Kambe's coupling scheme for a Heisenberg magnet on a graph of six sites and twelve bonds

Site i has spin sᵢ and spin vector Sᵢ (ħ = 1). Find the lowest eigenvalue E₀, and the fields h at which the magnetization jumps when −hΣᵢ Sᵢᶻ is added, for
  (a) H = S₁·S₂ + 3S₁·S₄ + 3S₁·S₅ + 3S₁·S₆ + 3S₂·S₄ + 3S₂·S₅ + 3S₂·S₆ + 3S₃·S₄ + 3S₃·S₅ + 3S₃·S₆ + 3S₄·S₆ + 3S₅·S₆, with spin 1/2 on sites 1, 2 and 6; 3/2 on sites 3, 4 and 5
  (b) H = S₁·S₂ + S₁·S₄ + S₁·S₅ + S₁·S₆ + S₂·S₄ + S₂·S₅ + S₂·S₆ + S₃·S₄ + S₃·S₅ + S₃·S₆ + S₄·S₆ + S₅·S₆, with all spins 1
  (c) H = S₁·S₂ + 2S₁·S₄ + 2S₁·S₅ + 3S₁·S₆ + 2S₂·S₄ + 2S₂·S₅ + 3S₂·S₆ + 2S₃·S₄ + 2S₃·S₅ + 3S₃·S₆ + 3S₄·S₆ + 3S₅·S₆, with spin 1/2 on sites 1, 2, 4, 5 and 6; 1 on site 3
  (d) H = −S₁·S₂ + 5S₁·S₄ + 5S₁·S₅ + 3S₁·S₆ + 5S₂·S₄ + 5S₂·S₅ + 3S₂·S₆ + 5S₃·S₄ + 5S₃·S₅ + 3S₃·S₆ + 3S₄·S₆ + 3S₅·S₆, with all spins 1/2

(a) Let A = S₁ + S₂, B = A + S₃, C = S₄ + S₅, D = B + C, S = D + S₆. Then
  H = S₁·S₂ + 3B·C + 3D·S₆ = (1/2)A² − (3/2)B² − (3/2)C² + (3/2)S² − 15/8.
These squares commute, a group of spin p has the square p(p + 1), and only the triangle rule ties their spins. For each spin of each group, keep the least sum of the terms within it, with the spins of its two parts that reach it:
  For A, spin 0 gives 0; 1 gives 1
  For B, spin 1/2 from (1, 3/2) gives 1 − 9/8 = −1/8; 3/2 from (0, 3/2) gives −45/8; 5/2 from (1, 3/2) gives 1 − 105/8 = −97/8
  For C, spin 0 gives 0; 1 gives −3; 2 gives −9; 3 gives −18
  For D, spin 1/2 from (5/2, 3) gives −97/8 − 18 = −241/8; 3/2 from (5/2, 3) gives −97/8 − 18 = −241/8; 5/2 from (5/2, 3) gives −97/8 − 18 = −241/8; 7/2 from (5/2, 3) gives −97/8 − 18 = −241/8; 9/2 from (5/2, 3) gives −97/8 − 18 = −241/8; 11/2 from (5/2, 3) gives −97/8 − 18 = −241/8
  For S, spin 0 from (1/2, 1/2) gives −241/8; 1 from (1/2, 1/2) gives −241/8 + 3 = −217/8; 2 from (3/2, 1/2) gives −241/8 + 9 = −169/8; 3 from (5/2, 1/2) gives −241/8 + 18 = −97/8; 4 from (7/2, 1/2) gives −241/8 + 30 = −1/8; 5 from (9/2, 1/2) gives −241/8 + 45 = 119/8; 6 from (11/2, 1/2) gives −241/8 + 63 = 263/8

So E₀ = −241/8 − 15/8 = −32, at total spin 0. Minimizing each square separately would give −33, 3.1% too low. The slopes of the lower convex hull of the last line are the fields: the magnetization jumps to 1 at h = 3, to 2 at h = 6, to 3 at h = 9, to 4 at h = 12, to 5 at h = 15 and to 6 at h = 18.

(b) With the same groups,
  H = S₁·S₂ + B·C + D·S₆ = (1/2)A² − (1/2)B² − (1/2)C² + (1/2)S² − 3.
The least partial sums are
  For A, spin 0 gives 0; 1 gives 1; 2 gives 3
  For B, spin 0 from (1, 1) gives 1; 1 from (0, 1) gives −1; 2 from (1, 1) gives 1 − 3 = −2; 3 from (2, 1) gives 3 − 6 = −3
  For C, spin 0 gives 0; 1 gives −1; 2 gives −3
  For D, spin 0 from (2, 2) gives −2 − 3 = −5; 1 from (3, 2) gives −3 − 3 = −6; 2 from (3, 2) gives −3 − 3 = −6; 3 from (3, 2) gives −3 − 3 = −6; 4 from (3, 2) gives −3 − 3 = −6; 5 from (3, 2) gives −3 − 3 = −6
  For S, spin 0 from (1, 1) gives −6; 1 from (1, 1) gives −6 + 1 = −5; 2 from (1, 1) gives −6 + 3 = −3; 3 from (2, 1) gives −6 + 6 = 0; 4 from (3, 1) gives −6 + 10 = 4; 5 from (4, 1) gives −6 + 15 = 9; 6 from (5, 1) gives −6 + 21 = 15

So E₀ = −6 − 3 = −9, at total spin 0. Minimizing each square separately would give −12, 33% too low. The magnetization jumps to 1 at h = 1, to 2 at h = 2, to 3 at h = 3, to 4 at h = 4, to 5 at h = 5 and to 6 at h = 6.

(c) With the same groups,
  H = S₁·S₂ + 2B·C + 3D·S₆ = (1/2)A² − B² − C² − (1/2)D² + (3/2)S² − 15/8.
The least partial sums are
  For A, spin 0 gives 0; 1 gives 1
  For B, spin 0 from (1, 1) gives 1; 1 from (0, 1) gives −2; 2 from (1, 1) gives 1 − 6 = −5
  For C, spin 0 gives 0; 1 gives −2
  For D, spin 0 from (1, 1) gives −2 − 2 = −4; 1 from (2, 1) gives −5 − 2 − 1 = −8; 2 from (2, 1) gives −5 − 2 − 3 = −10; 3 from (2, 1) gives −5 − 2 − 6 = −13
  For S, spin 1/2 from (1, 1/2) gives −8 + 9/8 = −55/8; 3/2 from (2, 1/2) gives −10 + 45/8 = −35/8; 5/2 from (3, 1/2) gives −13 + 105/8 = 1/8; 7/2 from (3, 1/2) gives −13 + 189/8 = 85/8

So E₀ = −55/8 − 15/8 = −35/4, at total spin 1/2. Minimizing each square separately would give −59/4, 69% too low. The magnetization jumps to 3/2 at h = 5/2, to 5/2 at h = 9/2 and to 7/2 at h = 21/2.

(d) With the same groups,
  H = −S₁·S₂ + 5B·C + 3D·S₆ = −(1/2)A² − (5/2)B² − (5/2)C² + D² + (3/2)S² − 3/8.
The least partial sums are
  For A, spin 0 gives 0; 1 gives −1
  For B, spin 1/2 from (1, 1/2) gives −1 − 15/8 = −23/8; 3/2 from (1, 1/2) gives −1 − 75/8 = −83/8
  For C, spin 0 gives 0; 1 gives −5
  For D, spin 1/2 from (3/2, 1) gives −83/8 − 5 + 3/4 = −117/8; 3/2 from (3/2, 1) gives −83/8 − 5 + 15/4 = −93/8; 5/2 from (3/2, 1) gives −83/8 − 5 + 35/4 = −53/8
  For S, spin 0 from (1/2, 1/2) gives −117/8; 1 from (1/2, 1/2) gives −117/8 + 3 = −93/8; 2 from (3/2, 1/2) gives −93/8 + 9 = −21/8; 3 from (5/2, 1/2) gives −53/8 + 18 = 91/8

So E₀ = −117/8 − 3/8 = −15, at total spin 0. Every square is at its own optimum. The magnetization jumps to 1 at h = 3, to 2 at h = 9 and to 3 at h = 14.